The one-dimensional exponential model of [He–H–H–H]⁺

Four electrons on a continuous line repel by w(r) = exp(−r/3), in atomic units. Fixed nuclei of charges 2, 1, 1 and 1 at x = −2.75, −0.75, 1.25 and 2.75 attract each with v(x) = −2 exp(−|x + 2.75|/3) − exp(−|x + 0.75|/3) − exp(−|x − 1.25|/3) − exp(−|x − 2.75|/3). E is the lowest triplet, and E′ the second triplet. Nuclear repulsion is not included.

Bounds, including those on v, orbital energies and Onsager's cost, are rounded outwards (lower ones down, upper ones up). Gaps and the percentage recovered come from the printed numbers.

Cutting the line at ±14 with Neumann conditions can only lower E, and v ≥ −0.070 outside. With one, two, three or four electrons out there, their repulsion dropped and the rest bounded as below, the energy is at least −6.114 − 0.070 = −6.184, −4.669 − 2 × 0.070 = −4.809, −2.631 − 3 × 0.070 = −2.841 or −4 × 0.070 = −0.280. So a lower bound for |x| < 14 holds on the whole line, up to −6.184.

At the nuclei, v(−2.75) = −2 − exp(−2/3) − exp(−4/3) − exp(−11/6) = −2.937, v(−0.75) = −2 exp(−2/3) − 1 − exp(−2/3) − exp(−7/6) = −2.852, v(1.25) = −2 exp(−4/3) − exp(−2/3) − 1 − exp(−0.5) = −2.647 and v(2.75) = −2 exp(−11/6) − exp(−7/6) − exp(−0.5) − 1 = −2.238. Inside the cuts, orbitals 1 to 5 have energies of at least −2.631, −2.314, −1.951, −1.537, −1.194. Dropping w gives E ≥ −2 × 2.631 − 2.314 − 1.951 = −9.527.

Onsager: w is positive definite, so the four electrons with countercharges 1.2, 0.9, 0.7 and 0.6 at −2.75, −0.75, 1.25 and 2.75 have energy ≥ 0, self-terms included. In place of their repulsion, v becomes −0.8 exp(−|x + 2.75|/3) − 0.1 exp(−|x + 0.75|/3) − 0.3 exp(−|x − 1.25|/3) − 0.4 exp(−|x − 2.75|/3), at a cost of ½(4 + 1.2² + 0.9² + 0.7² + 0.6²)w(0) + 0.42w(1.5) + 1.71w(2) + 0.54w(3.5) + 0.84w(4) + 0.72w(5.5) ≤ 5.188. The new levels inside the cuts give E ≥ −2 × 0.764 − 0.608 − 0.392 − 5.188 = −7.716, recovering 68% of w's effect (about 2.66).

A preliminary trial state gives E ≤ −6.86. Bazley's inequality w ≥ P[P(w + c)⁻¹P]⁻¹P − c holds for any projection P and shift c > 0. If P keeps the orbital products with energy under the cutoff −6.86 + 6c, all others stay at or above −6.86, and a finite matrix gives the bound. Projected singly, the pairs in the orbitals (1,1,2,3), even or odd under exchange, would trade means for harmonic means:
pair | number | ⟨w⟩ | 1/⟨1/(w + 0.02)⟩ − 0.02
(1,1) even | 1 | 0.664 | 0.590
(1,2) odd | 1.5 | 0.538 − 0.119 ≈ 0.419 | 0.364
(1,2) even | 0.5 | 0.538 + 0.119 ≈ 0.657 | 0.572
(1,3) odd | 1.5 | 0.493 − 0.055 ≈ 0.438 | 0.375
(1,3) even | 0.5 | 0.493 + 0.055 ≈ 0.548 | 0.389
(2,3) odd | 1 | 0.491 − 0.123 ≈ 0.368 | 0.267
First order is about −9.527 + 0.664 + 1.5 × 0.419 + 0.5 × 0.657 + 1.5 × 0.438 + 0.5 × 0.548 + 0.368 ≈ −6.607. The cutoff −6.74 keeps 142 triplets and gives −6.871. The best trial state's main configurations in the first eight orbitals have these uncertified weights.
orbitals | energy | in that matrix's lowest state | in the best trial state
(1,1,2,3) | −2 × 2.631 − 2.314 − 1.951 = −9.527 | 0.6502 | 0.6486
(1,1,2,5) | −2 × 2.631 − 2.314 − 1.194 = −8.770 | 0.1080 | 0.1089
(1,1,2,4) | −2 × 2.631 − 2.314 − 1.537 = −9.113 | 0.0769 | 0.0766
(1,1,3,4) | −2 × 2.631 − 1.951 − 1.537 = −8.750 | 0.0616 | 0.0623
(1,2,3,4) | −2.631 − 2.314 − 1.951 − 1.537 = −8.433 | 0.0200 | 0.0202
(1,2,3,3) | −2.631 − 2.314 − 2 × 1.951 = −8.847 | 0.0204 | 0.0201
(1,2,2,4) | −2.631 − 2 × 2.314 − 1.537 = −8.796 | 0.0182 | 0.0180
all others | – | 0.0447 | 0.0453

Rayleigh–Ritz with walls at ±14 gives upper bounds, and gaps are relative to w's effect, 2.66.
c | cutoff | Neumann states | lower | upper | gap | time
0.02 | −6.74 | 142 | −6.8706 | −6.8625 | 0.30% | 0.12 s
0.15 | −5.96 | 358 | −6.8670 | −6.8636 | 0.13% | 0.15 s
0.3 | −5.06 | 894 | −6.8658 | −6.8639 | 0.071% | 0.70 s
So −6.8658 ≤ E ≤ −6.8639. The trial state has ⟨Σw⟩ ≈ 2.40 and largest natural occupations 1.972, 1.009, 0.987, 0.027, with 1.48, 1.07, 0.65 and 0.80 electrons nearest to x = −2.75, −0.75, 1.25 and 2.75.

The same method encloses the other state.
state | bound without w (inside the cuts) | main orbitals and weight | lower | upper | minus E
second triplet | −9.210 | (1,2,2,3), 55% | −6.6688 | −6.6669 | [0.1951, 0.1989]

Moving the four nuclei gives:
spacings | nuclear repulsion | that plus E | E′ − E
1, 1, 0.5 | 5.4986 | [−2.8243, −2.8214] | [0.2723, 0.2781]
1.5, 1.5, 1 | 4.2337 | [−3.3236, −3.3214] | [0.2532, 0.2589]
2, 2, 1.5 | 3.30514 | [−3.5607, −3.5587] | [0.1951, 0.1989]
2.5, 2.5, 2 | 2.6120 | [−3.6711, −3.6685] | [0.1734, 0.1789]
3.5, 3.5, 3 | 1.6819 | [−3.7219, −3.7185] | [0.1777, 0.1838]
The total falls at each step outwards.